An image state above a dielectric film

A film of thickness d = 5 and permittivity 11/9 lies on a substrate of permittivity 11/3, so v = 0.025/z + 0.12375Σ (−0.05)ⁿ⁻¹/(z + 5n) over n ≥ 1. In atomic units H = −½ d²/dz² + V on the continuum z > 0, with a hard wall at 0 and V = −v. Enclose E, the lowest level.

Bounds are rounded outwards (lower ones down, upper ones up), and coefficients so as to raise the parabola. Gaps and percentages come from the printed numbers.

Near 0, v ≈ 0.025/z + 0.02415, and far out v ≈ (1/7)/z − (55/98)/z². Since V ≥ −(1/7)/z, the Coulomb level with no nodes, n = 1, gives E ≥ −(1/7)²/(2·1²) = −1/98. V is concave in z², so it lies below the parabola −0.0079 + 0.0000049z² that touches at z = 22. Its frequency is ω = √0.0000098, so E ≤ −0.0079 + 1.5ω ≤ −0.0032.

The positive function ψ = z (z + 5.6)^(0.4144) exp(−0.099z) has
  Hψ/ψ = V − 0.0049005 + 0.025/z + 0.1150256/(z + 5.6) + 0.12133632/(z + 5.6)².
Interval arithmetic shows that this exceeds −0.005 everywhere, so by Barta's theorem E does too.
Some values, each from the unrounded v:
z | z·v | V | parabola | Hψ/ψ
0.5 | 0.0360 | −0.0719 | −0.00790 | −0.00471
2 | 0.0594 | −0.0297 | −0.00788 | −0.00485
5 | 0.0849 | −0.0170 | −0.00778 | −0.00495
9 | 0.102 | −0.0113 | −0.00750 | −0.00498
10 | 0.105 | −0.0105 | −0.00741 | −0.00498
20 | 0.120 | −0.00600 | −0.00594 | −0.00497
30 | 0.127 | −0.00422 | −0.00349 | −0.00496
50 | 0.133 | −0.00265 | 0.00435 | −0.00494
90 | 0.137 | −0.00152 | 0.0318 | −0.00493

Temple's E ≥ ⟨H⟩ − variance/(ρ − ⟨H⟩) needs a floor ρ under all but one level. Counting nodes in a staircase below V gives ρ = −0.00175. The trial φ = z (1 + 0.095z)exp(−0.12z) has Hφ = z (0.013225 − 0.000684z)exp(−0.12z) + (V + 0.025/z)φ, so ⟨H⟩ ≈ 0.0033134 − 0.0082730 = −0.0049596, the first term being kinetic, with variance 1.32e-7. Subtracting 1.32e-7/0.00321 gives E ≥ −0.005001.

Lehmann's and Ritz's bounds from z (1 + (α − 0.025)z)exp(−αz), with a geometric sequence of α chosen afresh in each row. The moments (uncertified) are Ritz's, and the variance is that of the mixture with the highest Temple bound. Gaps are relative to the binding at the best upper bound.
functions | first α | ratio | ⟨z⟩ | ⟨v⟩ | variance | lower | upper | gap/binding | seconds, given the α
1 | 0.12 | – | 17.4 | 0.00827 | 1.3e-7 | −0.005001 | −0.004959 | 0.0085 | 0.008
2 | 0.11 | 2 | 18.1 | 0.00809 | 2.0e-9 | −0.00497035 | −0.00496976 | 1.2e-4 | 0.009
3 | 0.11 | 1.5 | 18.1 | 0.00810 | 1.2e-9 | −0.00497008 | −0.00496975 | 6.6e-5 | 0.01
5 | 0.1 | 1.3 | 18.2 | 0.00809 | 3.5e-10 | −0.004969911 | −0.004969878 | 6.6e-6 | 0.01
8 | 0.08 | 1.3 | 18.1 | 0.00809 | 9.0e-13 | −0.004969881822 | −0.004969881764 | 1.2e-8 | 0.02

So −0.004969881822 ≤ E ≤ −0.004969881764. Half of the variance comes from z < 4.5 with one function, and from z < 60 with 8. Relative to the binding energy, the earlier lower bounds fall short of the best upper one by 105% (Coulomb) and 0.61% (Barta). The state is bound by about 135 meV, 0.96 nm above the wall on average.

Some low levels:
level | parabola | lower | upper
1 | −0.0032 | −0.0049699 | −0.0049698
2 | −0.000765 | −0.0017080 | −0.0017079
3 | −0.000325 | −0.0008588 | −0.0008586
4 | −0.0001777 | −0.0005157 | −0.0005156
The first two levels' upper bounds give binding energies in the ratio 2.9, against 4 for 1/z.